5 fermions (4 up, 1 down) with Coulomb and linear forces in 2D

In the 2D continuum (ħ = 1), 5 fermions (4 up, 1 down) have H = Σ pᵢ²/2 + Σ (−1/rᵢⱼ + 5rᵢⱼ), with 10 pairs. Bound the lowest energy E at zero total momentum.

Final and intermediate bounds are rounded outwards (lower ones down, upper ones up), with their coefficients rounded in the safe direction. Gaps come from the printed numbers.

1. Hall and Post's identity. At zero total momentum Σ pᵢ² = Σ (pᵢ − pⱼ)²/5, so H is 2/5 of a sum over pairs of h = −∇² − 5/(2r) + 25r/2. Total spin at least 3/2 makes at least 3·5·3/8 + 15/8 = 15/2 of the 10 pairs triplets on average, and those are odd in r. Odd levels lie higher, so that least number is the worst case.

2. A Coulomb envelope. Positive powers of r are convex in 1/r, so they lie above their tangents, and −∇² − g/r ≥ −g²/(2ℓ + 1)² at angular momentum ℓ.
Touching at r = 0.17, h ≥ −∇² + 4.25 − 2.86125/r ≥ 4.25 − 2.86125²/1 ≥ −3.937 for even pairs.
Touching at r = 0.6, h ≥ −∇² + 15 − 7/r ≥ 15 − 7²/9 ≥ 9.555 for odd pairs.
So E ≥ (−3.937) + 3·9.555 ≥ 24.72.

3. Local energies. If φu > 0 and Q = r(h − ε)(φu)/φ ≥ 0, then h ≥ ε at that angular momentum, by Barta's inequality. The polynomial u is the series solution of Q = 0, cut off and rounded down.
Even pairs are lowest at ℓ = 0.
ε = −2.5, φ = exp(−4.1r): Q = −ru″ − (1 − 8.2r)u′ + (1.6 − 14.31r + 12.5r²)u.
Then u = 1 + 1.6r gives Q ≥ 1.37r − 10.4r² + 20r³ ≥ 0, as 10.4² ≤ 4·1.37·20.
ε = −2.17, φ = exp(−5r): Q = −ru″ − (1 − 10r)u′ + (2.5 − 22.83r + 12.5r²)u.
Then u = 1 + 2.5r + 2.1r² gives Q ≥ 0.02r + 2.67r² − 16.7r³ + 26.2r⁴ ≥ 0, as 16.7² ≤ 4·2.67·26.2.
ε = −2.08, φ = exp(−5.8r): Q = −ru″ − (1 − 11.6r)u′ + (3.3 − 31.56r + 12.5r²)u.
Then u = 1 + 3.3r + 4.40r² + 2.77r³ gives Q ≥ 0.01r + 0.022r² + 7.923r³ − 32.43r⁴ + 34.62r⁵ ≥ 0, as 32.43² ≤ 4·7.923·34.62.
Odd pairs are lowest at ℓ = 1.
ε = 10.4, φ = r·exp(−3.2r): Q = −ru″ − (3 − 6.4r)u′ + (7.1 − 20.64r + 12.5r²)u.
Then u = 1 + 2.36r gives Q ≥ 0.02 + 11.22r − 36.22r² + 29.5r³ ≥ 0, as 36.22² ≤ 4·11.22·29.5.
ε = 11.0, φ = r·exp(−4.1r): Q = −ru″ − (3 − 8.2r)u′ + (9.8 − 27.81r + 12.5r²)u.
Then u = 1 + 3.266r + 3.872r² gives Q ≥ 0.002 + 0.002r + 23.118r² − 66.856r³ + 48.4r⁴ ≥ 0, as 66.856² ≤ 4·23.118·48.4.
ε = 11.2, φ = r·exp(−4.7r): Q = −ru″ − (3 − 9.4r)u′ + (11.6 − 33.29r + 12.5r²)u.
Then u = 1 + 3.86r + 5.97r² + 4.36r³ gives Q ≥ 0.02 + 0.01r + 0.0886r² + 23.03r³ − 70.52r⁴ + 54.5r⁵ ≥ 0, as 70.52² ≤ 4·23.03·54.5.
The first polynomials give E ≥ (−2.5) + 3·10.4 = 28.7, and the last E ≥ (−2.08) + 3·11.2 = 31.52.

4. A trial state. Fill the unit oscillator's orbitals, labelled by right and left circular quanta: (0,0) (1,0) (0,1) (1,1) for spin up; (0,0) for spin down. The pair distribution follows from the form factors ⟨a|e^(ik·r)|b⟩, quoted without e^(−x/2), where x = k²/2. Each mode contributes the Laguerre polynomial Lₙ(y) on the diagonal, and the squared modulus (m!/n!)y^(n−m)[Lₘ^(n−m)(y)]² between m < n quanta, with y = x/2. The squared form factors between different orbitals are x/2 for (0,0)(1,0), (0,0)(0,1); x²/4 for (0,0)(1,1), (1,0)(0,1); x/2 − x²/2 + x³/8 for (1,0)(1,1), (0,1)(1,1).
The diagonal form factors sum to 5 − 2x + x²/4, whose square is 25 − 20x + 13x²/2 − x³ + x⁴/16.
Exchange removes the sum of all squared moduli, 4 + x² + x⁴/16 (spin up) and 1 (spin down).
Halving the rest, Σ⟨e^(ik·rᵢⱼ)⟩ = (10 − 10x + 11x²/4 − x³/2)e^(−x). By Fourier transformation, xʲe^(−x) adds to ⟨rˢ⟩ the Gaussian's value times (−s/2)(1 − s/2)…(j − 1 − s/2).
In Σ⟨1/rᵢⱼ⟩ the powers of x count as 1, 1/2, 3/4, 15/8 times √(π/2), which gives (10 − 5 + 33/16 − 15/16)·√(π/2) ≥ 7.6765.
In Σ⟨rᵢⱼ⟩ the powers of x count as 1, −1/2, −1/4, −3/8 times √(π/2), which gives (10 + 5 − 11/16 + 3/16)·√(π/2) ≤ 18.174.
No particle can lose a quantum, so the centre of mass is in its ground state, and the relative motion has the oscillator energy 4 + 4 = 8, half of it kinetic.

5. The upper bound. Stretching that state by t gives ⟨H⟩ ≤ 4/t² − 7.6765/t + 90.87t. At t = 0.38, E ≤ 42.04.

Result: 31.52 ≤ E ≤ 42.04. Relative to the trial state's kinetic energy, 4/0.38² ≈ 27.7, the gaps are 62.5% (Coulomb envelope), 48.2% (first polynomial) and 38.0% (last polynomial). The pair's numerical solution, which guided each ε, would give 32.69 (uncertified).

Second case. 5 fermions (4 up, 1 down) have H = Σ pᵢ²/2 + Σ (−1/rᵢⱼ + 12rᵢⱼ), with 10 pairs.

1. Hall and Post's identity. At zero total momentum Σ pᵢ² = Σ (pᵢ − pⱼ)²/5, so H is 2/5 of a sum over pairs of h = −∇² − 5/(2r) + 30r. Total spin at least 3/2 makes at least 3·5·3/8 + 15/8 = 15/2 of the 10 pairs triplets on average, and those are odd in r.

2. A Coulomb envelope.
Touching at r = 0.16, h ≥ −∇² + 9.6 − 3.268/r ≥ 9.6 − 3.268²/1 ≥ −1.080 for even pairs.
Touching at r = 0.48, h ≥ −∇² + 28.8 − 9.412/r ≥ 28.8 − 9.412²/9 ≥ 18.957 for odd pairs.
So E ≥ (−1.080) + 3·18.957 ≥ 55.79.

3. Local energies.
Even pairs are lowest at ℓ = 0.
ε = 1.6, φ = exp(−5r): Q = −ru″ − (1 − 10r)u′ + (2.5 − 26.6r + 30r²)u.
Then u = 1 + 2.5r gives Q ≥ 4.65r − 36.5r² + 75r³ ≥ 0, as 36.5² ≤ 4·4.65·75.
ε = 2.4, φ = exp(−6.1r): Q = −ru″ − (1 − 12.2r)u′ + (3.6 − 39.61r + 30r²)u.
Then u = 1 + 3.6r + 4.3r² gives Q ≥ 0.07r + 7.80r² − 62.4r³ + 129r⁴ ≥ 0, as 62.4² ≤ 4·7.80·129.
ε = 2.68, φ = exp(−7.2r): Q = −ru″ − (1 − 14.4r)u′ + (4.7 − 54.52r + 30r²)u.
Then u = 1 + 4.7r + 8.8r² + 7.6r³ gives Q ≥ 0.05r + 0.156r² + 25.2r³ − 151r⁴ + 228r⁵ ≥ 0, as 151² ≤ 4·25.2·228.
Odd pairs are lowest at ℓ = 1.
ε = 20.3, φ = r·exp(−4.2r): Q = −ru″ − (3 − 8.4r)u′ + (10.1 − 37.94r + 30r²)u.
Then u = 1 + 3.3r gives Q ≥ 0.2 + 23.1r − 95.3r² + 99r³ ≥ 0, as 95.3² ≤ 4·23.1·99.
ε = 21.3, φ = r·exp(−5.3r): Q = −ru″ − (3 − 10.6r)u′ + (13.4 − 49.39r + 30r²)u.
Then u = 1 + 4.4r + 7.0r² gives Q ≥ 0.2 + 0.21r + 54.8r² − 214r³ + 210r⁴ ≥ 0, as 214² ≤ 4·54.8·210.
ε = 22.0, φ = r·exp(−6.3r): Q = −ru″ − (3 − 12.6r)u′ + (16.4 − 61.69r + 30r²)u.
Then u = 1 + 5.466r + 12.10r² + 13.07r³ gives Q ≥ 0.002 + 0.024r + 0.11246r² + 125.92r³ − 443.29r⁴ + 392.1r⁵ ≥ 0, as 443.29² ≤ 4·125.92·392.1.
The first polynomials give E ≥ 1.6 + 3·20.3 = 62.5, and the last E ≥ 2.68 + 3·22.0 = 68.68.

4. A trial state. As in the last case.

5. The upper bound. Stretching that state by t gives ⟨H⟩ ≤ 4/t² − 7.6765/t + 218.09t. At t = 0.297, E ≤ 84.28.

Result: 68.68 ≤ E ≤ 84.28. Relative to the trial state's kinetic energy, 4/0.297² ≈ 45.3, the gaps are 62.9% (Coulomb envelope), 48.1% (first polynomial) and 34.4% (last polynomial). The pair's numerical solution would give 70.66 (uncertified).